Stark shift of singlet ClSiBr at 60 kV/cm

Treat singlet ClSiBr as a rigid rotor with principal axes a, b and c, ignoring nuclear spin. Its calculated dipole (B3LYP/def2-TZVPPD) is 0.25 D along the a axis and 1.05 D along the b axis. With no angular momentum about the field, a state is a function of the field's direction n = (x, y, z) in the frame (a, b, c). In GHz, with its rounded rotational constants, a coupling of 0.5034 per D·kV/cm and L = −i n×∇ on the unit sphere,

H = 12.7 L_x² + 1.7 L_y² + 1.5 L_z² − 7.6x − 31.7y.

Bound its lowest eigenvalue E, and how well 60 kV/cm orients the dipole. All claims are about this model, not about experiment.

Bounds, including derived ones and any figure marked "at least", are rounded outwards (lower ones down, upper ones up), and the field term's minimum is rounded down. Gaps and percentages come from the printed bounds.

The field term alone gives E ≥ −32.5984. To use the kinetic energy, take Barta's bound E ≥ min Hψ/ψ with ψ = exp(k·n). The linear part of this local energy is (3.2k_x − 7.6)x + (14.2k_y − 31.7)y, when k_z = 0, and the rest is −12.7(n×k)_x² − 1.7(n×k)_y² − 1.5(n×k)_z². Cancelling the linear part, with k ≈ (2.38, 2.23, 0), proves E ≥ −72.9, worse than before. The better choice k = (0.4, 1, 0) has

Hψ/ψ ≈ −6.32x − 17.5y − 1.5x² + 1.2xy − 0.24y² − 12.972z².

Add 12.98(x² + y² + z² − 1), which is zero, and complete the squares:

11.48(x + 0.05226y − 0.2753)² + 12.71(y − 0.6755)² + 0.008z² − 19.649.

Done in exact fractions, this gives E ≥ −19.65.

From above, k = (0.7, 1.4, 0) has |⟨n⟩| = coth 2|k| − 1/(2|k|) = 0.684388, with |k| = 1.56525, and energy (0.684388/1.56525)(1.6·0.7² + 7.1·1.4² − 7.6·0.7 − 31.7·1.4). Hence E ≤ −15.30.

For a convergent ladder, keep the spherical harmonics up to J, and within the rest replace the field term by its minimum, about −32.5984. That lowers H and leaves only shell J + 1 coupled; higher shells lie above 1.5(J + 2)(J + 3) − 32.5984. At J = 0 the coupled levels solve E = −7.6²/[3(−29.40 − E)] − 31.7²/[3(−18.40 − E)], the rest of shell 1 lies at −18.20, and the bound is the least of all these.

J | lower | Ritz (upper) | gap/|E| | time
0 | −33 | 0 | 207% | 6 ms
1 | −27 | −13 | 88% | 5 ms
2 | −18.7 | −15.5 | 20% | 5 ms
3 | −15.986 | −15.903 | 0.52% | 5 ms
4 | −15.9387 | −15.9352 | 0.022% | 8 ms
5 | −15.937168 | −15.937073 | 0.00060% | 8 ms
6 | −15.937136 | −15.937134 | 1.3×10⁻⁵% | 10 ms
7 | −15.937136 | −15.937135 | 6.3×10⁻⁶% | 10 ms

So the exponentials miss E by 23% from below and 4.0% from above, and the ladder passes them at J = 2 and J = 2. Second-order perturbation theory, −(7.6²/3.2 + 31.7²/14.2)/3 = −29.6, is too low by at least 13. Harmonic libration about the field, with quanta 9.889 and 28.09, gives half their sum less 32.5984, or −13.61, too high by at least 2.3. Taken alone, the dipole along a gives [−3.5150, −3.5149] and the dipole along b gives [−14.889, −14.888]; their sum is too low by at least 2.4.

E is concave in the field, and its slope against the relative field is −√(7.6² + 31.7²)⟨cos⟩, for the angle between dipole and field. At 59.4 and 60.6 kV/cm it is at least −15.7095 and −16.16532, against at most −15.93713 midway. So (−15.7095 + 15.93713)/0.01 ≤ √(7.6² + 31.7²)⟨cos⟩ ≤ (−15.93713 + 16.16532)/0.01, and for singlet ClSiBr ⟨cos⟩ lies in [0.6982, 0.7001]. The last Ritz state has ⟨n⟩ = (0.27, 0.654, 0), uncertified, for a dipole along (0.233, 0.972, 0). The next eigenvalue of this H, 3.2 above E without a field, lies in [−7.311265, −7.311264] by the last row's matrices, which is 8.62587 to 8.62588 above it.

Gaps and ratios use the printed bounds unless stated. Intermediate decimals and uncertified values are each rounded from full precision. The comparisons with E use the table's best bounds, which are tighter than the worked exponentials'.